The total spin of the ground state of a Heisenberg magnet on a graph of six sites and seven bonds

Site i has spin sᵢ and spin vector Sᵢ (ħ = 1). How large can the total spin of a ground state be, and how much does a larger spin cost?
  (a) H = 3S₁·S₂ + 3S₁·S₃ + 3S₂·S₃ + 3S₃·S₄ + 2S₃·S₅ + 3S₄·S₅ + 2S₅·S₆, with all spins 1/2
  (b) H = 2S₁·S₂ + 3S₁·S₃ + 3S₂·S₃ + S₃·S₄ + 2S₃·S₅ + 3S₄·S₅ + 3S₅·S₆, with all spins 1

Bounds are rounded outwards (lower ones down, upper ones up). Percentages come from the rounded numbers as printed.

(a) First take 4a − b, where a = (1,2)(3,4)(5,6), b = (1,2)(3,6)(4,5) are products of singlets (↑↓ − ↓↑)/√2. Between two of them, Sᵢ·Sⱼ is −3/4 or 3/4 times the overlap if their bonds link i to j in an odd or even number of steps, and otherwise 0. So
  ⟨a|H|a⟩ = (3/4)(−3 − 3 − 2) = −6
  ⟨a|b⟩ = −1/2, ⟨a|H|b⟩ = (−3/8)(−3 − 3 + 2 − 3 − 2) = 27/8
  ⟨b|H|b⟩ = (3/4)(−3 − 3) = −9/2
and ⟨H⟩ = [16·(−6) − 8·(27/8) − 9/2]/[16 − 8·(−1/2) + 1] = −85/14 ≤ −6.0714.

If the spins of two groups of sites add up to p ≥ q, the scalar product of their spin vectors is at least −q(p + 1). Over all pairs of a group with total spin S, Σ Sᵢ·Sⱼ = [S(S+1) − Σ sᵢ(sᵢ+1)]/2. Two groups of sites whose spins add up to p and q have, at total spin S, a scalar product of at least [S(S+1) − p(p+1) − q(q+1)]/2. When a block's field μ equals one of its allowed values of S, S(S+1)/2 − μS is least there. A multiplet of spin 1 or more has a member with Σᵢ Sᵢᶻ ≥ 1. On it, write H as the sum of the left sides in
  (4/7)[S₁·S₂ − (S₁ + S₂)ᶻ] ≥ (4/7)[(2 − 2·(3/4))/2 − 1] = −3/7
  (1/7)[S₃·S₄ − (S₃ + S₄)ᶻ] ≥ (1/7)[(2 − 2·(3/4))/2 − 1] = −3/28
  S₅·S₆ − (S₅ + S₆)ᶻ ≥ (2 − 2·(3/4))/2 − 1 = −3/4
  (2/7)[S₃·(S₁ + S₄) − (3/2)(S₁ + S₃ + S₄)ᶻ] ≥ (2/7)[(15/4 − 3/4 − 2)/2 − 9/4] = −1/2
  (2/7)[S₃·(S₂ + S₄) − (3/2)(S₂ + S₃ + S₄)ᶻ] ≥ −1/2
  (2/7)S₃·(S₁ + S₂ + S₄) ≥ −(2/7)·(1/2)·(5/2) = −5/14
  S₅·(S₄ + S₆) ≥ −(1/2)·2 = −1
  (17/7)[S₁·S₂ + S₁·S₃ + S₂·S₃] ≥ (17/7)(3/4 − 3·(3/4))/2 = −51/28
  2[S₃·S₄ + S₃·S₅ + S₄·S₅] ≥ 2(3/4 − 3·(3/4))/2 = −3/2
  Σᵢ Sᵢᶻ ≥ 1
The shared terms add up: 4/7 + 17/7 = 3 for S₁·S₂; −4/7 − (2/7)·(3/2) + 1 = 0 for S₁ᶻ, S₂ᶻ; 1/7 + 2/7 + 2/7 + 2/7 + 2 = 3 for S₃·S₄; −1/7 − (2/7)·(3/2) − (2/7)·(3/2) + 1 = 0 for S₃ᶻ, S₄ᶻ; 1 + 1 = 2 for S₅·S₆; −1 + 1 = 0 for S₅ᶻ, S₆ᶻ; 2/7 + 2/7 + 17/7 = 3 for S₁·S₃, S₂·S₃; 1 + 2 = 3 for S₄·S₅. So its energy is at least −167/28 ≥ −5.9643.

Every ground state therefore has spin 0, and reaching spin 1 costs at least −167/28 + 85/14 = 3/28 ≥ 0.1071. Numerically (uncertified) the two energies are −6.073 and −5.069, so that is 11% of the true cost.

(b) First take the state with
  S₃ and S₁ + S₂ (spin 2) coupled to spin 1 up, with scalar product −3 and ⟨S₁ᶻ⟩ = ⟨S₂ᶻ⟩ = 3/4, ⟨S₃ᶻ⟩ = −1/2
  S₄ + S₆ (spin 2) and S₅ coupled to spin 1 down, with scalar product −3 and ⟨S₄ᶻ⟩ = ⟨S₆ᶻ⟩ = −3/4, ⟨S₅ᶻ⟩ = 1/2
In a group of sites at its largest spin p, Sᵢ acts as sᵢ/p times the group's spin, and an inner bond gives sᵢsⱼ. The moments follow from a rule: if spins p and q are coupled to total spin S with Sᶻ = S, the first has the mean z component [S(S+1) + p(p+1) − q(q+1)]/(2S + 2). A bond between separate factors of the state gives ⟨Sᵢᶻ⟩⟨Sⱼᶻ⟩. This gives ⟨H⟩ = 2 + 3·(−3/2) + 3·(−3/2) + (−1/2)·(−3/4) + 2·(−1/2)·(1/2) + 3·(−3/2) + 3·(−3/2) = −129/8 = −16.125.

A multiplet of spin 3 or more has a member with Σᵢ Sᵢᶻ ≥ 3. On it, write H as the sum of the left sides in
  (3/7)[S₅·S₆ − (S₅ + S₆)ᶻ] ≥ (3/7)[(2 − 2·2)/2 − 1] = −6/7
  (1/7)[S₃·(S₁ + S₂) − 2(S₁ + S₂ + S₃)ᶻ] ≥ (1/7)[(6 − 2 − 6)/2 − 4] = −5/7
  (1/7)[S₃·(S₁ + S₂ + S₄) − 3(S₁ + S₂ + S₃ + S₄)ᶻ] ≥ (1/7)[(12 − 2 − 12)/2 − 9] = −10/7
  (5/7)S₃·(S₁ + S₂ + S₅) ≥ −(5/7)·1·4 = −20/7
  (3/7)S₅·(S₃ + S₆) ≥ −(3/7)·1·3 = −9/7
  (15/7)[S₅·(S₄ + S₆) − 2(S₄ + S₅ + S₆)ᶻ] ≥ (15/7)[(6 − 2 − 6)/2 − 4] = −75/7
  2[S₁·S₂ + S₁·S₃ + S₂·S₃ − 2(S₁ + S₂ + S₃)ᶻ] ≥ 2[(6 − 3·2)/2 − 4] = −8
  (6/7)[S₃·S₄ + S₃·S₅ + S₄·S₅] ≥ (6/7)(0 − 3·2)/2 = −18/7
  (33/7)Σᵢ Sᵢᶻ ≥ 99/7
Here 3/7 + 3/7 + 15/7 = 3 for S₅·S₆; −3/7 − (15/7)·2 + 33/7 = 0 for S₅ᶻ, S₆ᶻ; 1/7 + 1/7 + 5/7 + 2 = 3 for S₁·S₃, S₂·S₃; −(1/7)·2 − (1/7)·3 − 2·2 + 33/7 = 0 for S₃ᶻ, S₁ᶻ, S₂ᶻ; 1/7 + 6/7 = 1 for S₃·S₄; −(1/7)·3 − (15/7)·2 + 33/7 = 0 for S₄ᶻ; 5/7 + 3/7 + 6/7 = 2 for S₃·S₅; 15/7 + 6/7 = 3 for S₄·S₅. So its energy is at least −100/7 ≥ −14.2858.

Every ground state therefore has spin at most 2, and reaching spin 3 costs at least −100/7 + 129/8 = 103/56 ≥ 1.8392. Numerically the two energies are −17.370 and −12.152, so that is 35% of the true cost.